Temple's bound with a proved gap for a 16-site piece of the square lattice in the Hubbard model

The sites, with one orbital each, lie on a square grid:

 1   2   3   4
 5   6   7   8   9  10
        11  12  13  14
                15  16

The 22 nearest-neighbour bonds are 1–2–3–4, 5–6–7–8–9–10, 11–12–13–14, 15–16, 1–5, 2–6, 3–7, 4–8, 7–11, 8–12, 9–13, 10–14, 13–15 and 14–16. The Hamiltonian is H = −t Σ hᵢⱼ + U Σ nᵢ↑nᵢ↓, where hᵢⱼ = Σσ (c†ᵢσ cⱼσ + h.c.) hops along a bond. Here t = 1 and U = 8, so energies are in units of t.

With four electrons and total spin 0, this finite lattice model has 5,440 multiplets, with energies E₀ ≤ E₁ ≤ …. We bound E₀ from both sides, using only products of the Hamiltonian with vectors.

Bounds are rounded outwards: lower ones (including Temple's ρ) down, and upper ones (the mean energies) up. Differences and percentages come from the printed numbers.

Temple's inequality says that a state with mean energy m and variance σ² gives E₀ ≥ m − σ²/(ρ − m), provided that m < ρ ≤ E₁. It follows from ⟨(H − E₀)(H − ρ)⟩ ≥ 0. A Ritz value for E₁ is an upper bound, so it can't serve as ρ. But the repulsion is positive, so no level Eⱼ falls as U grows, and at U = 0 all are known. The one-electron levels are ±3.0021, ±2.5049, ±1.8535, ±1.1662, ±1.0990, ±0.7248, ±0.3783 and ±0.2042. Listing their occupations from the lowest up, the free singlets begin:

level | occupations | energy
E₀ | 22 | −11.0140
E₁ | 211 | −10.3626
E₂ | 121 | −9.8654
E₃ | 202 | −9.7112
E₄ | 2101 | −9.6753
E₅ | 21001 | −9.6081

The free E₁ gives ρ = −10.363, but at U = 8 the best trial state has m = −10.0082106, which is above it. So start from E₃ ≥ −9.712 and raise U in steps, with the start and the steps planned from the numerical low spectrum up to the final U. Eⱼ ≥ x means that at most j levels lie below x, so finding i of them in a window under x leaves at most j − i below the window, there and at all larger U. Residuals verify each value to 10⁻⁴ (0.05 s in all, without the planning).

U | known | eigenvalues found below that | conclusion
0.5 | E₃ ≥ −9.712 | −9.7225 | E₂ ≥ −9.723
2.9 | E₂ ≥ −9.723 | −9.7367 | E₁ ≥ −9.737

So ρ = −9.737 is valid at U = 8, whereas such a chain from E₂ is estimated to end near −9.88. The trial states are Lanczos vectors grown from the free ground singlet, which has Σ⟨nᵢ↑nᵢ↓⟩ = 0.0035 + 0.0229 + 0.0238 + 0.0041 + 0.0036 + 0.0258 + 0.0468 + 0.0275 + 0.0223 + 2×0.0068 + 0.0033 + 0.0143 + 0.0633 + 0.0245 + 0.0047 = 0.3040, and so m ≈ −11.0140 + 8×0.3040. The tridiagonal matrix begins with −8.58, 3.23, 9.63, 4.24, 3.88 on its diagonal and 4.00, 4.69, 9.86, 5.04 beside it. Lehmann's bound is Temple's for the vector of the same Krylov space that makes it highest. Widths are shares of the 1.43 that m gains in all.

Lanczos steps | m ≥ E₀ | σ² | ρ − m | Temple | width | Lehmann | width
0 | −8.581 | 16.0 | −1.156 | no bound | – | no bound | –
1 | −9.80789 | 1.89 | 0.07089 | −36.5 | 1867% | −35.6 | 1804%
2 | −9.912 | 0.555 | 0.175 | −13.1 | 223% | −12.40 | 174%
3 | −9.974 | 0.175 | 0.237 | −10.72 | 52% | −10.51 | 37%
4 | −9.990 | 0.0842 | 0.253 | −10.33 | 24% | −10.19 | 14%
6 | −10.0038 | 0.0177 | 0.2668 | −10.071 | 4.7% | −10.039 | 2.5%
8 | −10.0070 | 0.00518 | 0.2700 | −10.027 | 1.4% | −10.0160 | 0.63%
10 | −10.00785 | 0.00137 | 0.27085 | −10.0130 | 0.36% | −10.0103 | 0.17%
12 | −10.00809 | 0.000373 | 0.27109 | −10.0095 | 0.099% | −10.00873 | 0.045%
15 | −10.008183 | 0.000108 | 0.271183 | −10.00859 | 0.028% | −10.00832 | 0.0096%
20 | −10.0082106 | 0.0000037 | 0.2712106 | −10.008225 | 0.0010% | −10.008217 | 0.00045%

Taking E₀ ≈ −10.0082106, after four steps the upper bound is off by 0.018 and Temple's by 0.32. The inequality allows the admixed states to sit at ρ, 0.271 above E₀, while their typical excitation energy σ²/(m − E₀) is 0.0842/0.018 ≈ 4.7. The numerical E₁ ≈ −9.324 in place of ρ would narrow Temple's last bracket by a factor of 2.52. Temple's last bound is −10.008225, and Lehmann's best gives −10.008217 ≤ E₀ ≤ −10.0082106. This singlet is nondegenerate, with the next at least 0.2712106 higher.